Effective mass along ∇y from the ground state's density, in a body-centred orthorhombic lattice with space group Imma

In the infinite continuum, H = −∇² + (∇²√ρ)/√ρ has ground state √ρ, where

ρ = 1 + 0.4 C₁ − 0.8 C₂
C₁ = cos x cos z
C₂ = sin y sin z

The coordinates are the phases of the reciprocal basis vectors, in which ∇² = ∂x² + 1.5∂y² + 0.5∂z². For small k along ∇y the lowest band is φ|k|². Bound φ = m/m*, which is also a mean-field condensate's superfluid fraction at this density.

Bounds are rounded outwards (lower ones down, upper ones up). Percentages come from the printed numbers.

For periodic u, the state √ρ exp(iκ(y + u)) has energy κ²J, where J = ⟨ρ|∇(y + u)|²⟩ is a mean over the cell. The best u is exact to order κ², so φ = min J/1.5. Subdividing the cell proves 0.1 ≤ ρ ≤ 1.9, so φ ≥ 0.1. By Cauchy–Schwarz, any conserved current also gives a lower bound. A uniform one gives φ ≥ 1/⟨1/ρ⟩ ≥ 0.72, and straight streamlines (Leggett) the mean of each line's harmonic mean, φ ≥ 0.80. At fixed y, ρ averages to 1, so no u(y) improves on φ ≤ 1.

Any u has a residual r = ∇·ρ∇(y + u), and correcting it would lower J by exactly ⟨r (−∇·ρ∇)⁻¹ r⟩. Replacing ρ there by its extremes puts the minimum between J − R/0.1 and J − R/1.9, where R = ⟨r (−∇²)⁻¹ r⟩. These four waves are needed, with −∇²f = tf:

wave | t | mean square
f₁ = cos y sin z | 2 | 1/4
f₂ = cos x cos y sin 2z | 4.5 | 1/8
f₃ = sin 2y | 6 | 1/2
f₄ = sin 2y cos 2z | 8 | 1/4

∇y·∇C₁ = 0 and ∇y·∇C₂ = 1.5 f₁. So u = 0 has r = −1.2 f₁ and R = 1.2²×(1/4)/2 ≈ 0.1800, giving −0.20 ≤ φ ≤ 0.94, which gains nothing from below. Next vary u in f₁.

−∇·(C₁∇f₁) = (5/4) f₂
−∇·(C₂∇f₁) = (3/4) f₃ − f₄

With coefficient c₁, J = 1.5 + 0.6 c₁ + 0.5 c₁². Near its minimum, u = −0.6 f₁ has J ≈ 1.320 and
r = 0.3 f₂ − 0.36 f₃ + 0.48 f₄.
Then R ≈ 0.0205 (53% from f₃, 35% from f₄ and the rest from f₂), so 0.74 ≤ φ ≤ 0.88. The best u has the symmetry of ∇y·∇ρ, and all such waves up to a cutoff give:

symmetrized waves in u | J/1.5 ≤ | φ ≥ | φ ≤ | width/(1 − φ) | time
1 with t ≤ 2 | 0.89 | 0.74 | 0.88 | 100% | 1 ms
5 with t ≤ 6 | 0.871 | 0.802 | 0.867 | 46% | 0.9 ms
11 with t ≤ 11.5 | 0.864 | 0.841 | 0.863 | 16% | 5 ms
26 with t ≤ 19.5 | 0.8612 | 0.8560 | 0.8609 | 3.5% | 1 ms
58 with t ≤ 34 | 0.8605 | 0.8592 | 0.8604 | 0.86% | 2 ms
132 with t ≤ 58 | 0.86025 | 0.86010 | 0.86024 | 0.10% | 4 ms
292 with t ≤ 99.5 | 0.860217 | 0.860203 | 0.860216 | 0.0093% | 21 ms
645 with t ≤ 167.5 | 0.86021420 | 0.86021359 | 0.86021417 | 0.00041% | 58 ms

So 1.16250119 ≤ m*/m ≤ 1.16250198. Second order in ρ − 1 gives 1 − 0.1800/1.5, which is provably too high, by about 14% of 1 − φ. Along ∇x, φ lies in [0.970, 0.971], so that direction is lighter. Along ∇z, φ lies in [0.940, 0.941], so that direction is lighter.

Changing the modulation gives:

ρ | second order | certified φ
1 + 0.2 C₁ − 0.4 C₂ | 0.970 | [0.969, 0.970]
1 − 0.8 C₂ | 0.880 | [0.863, 0.864]
1 + 0.4 C₁ | 1 | 1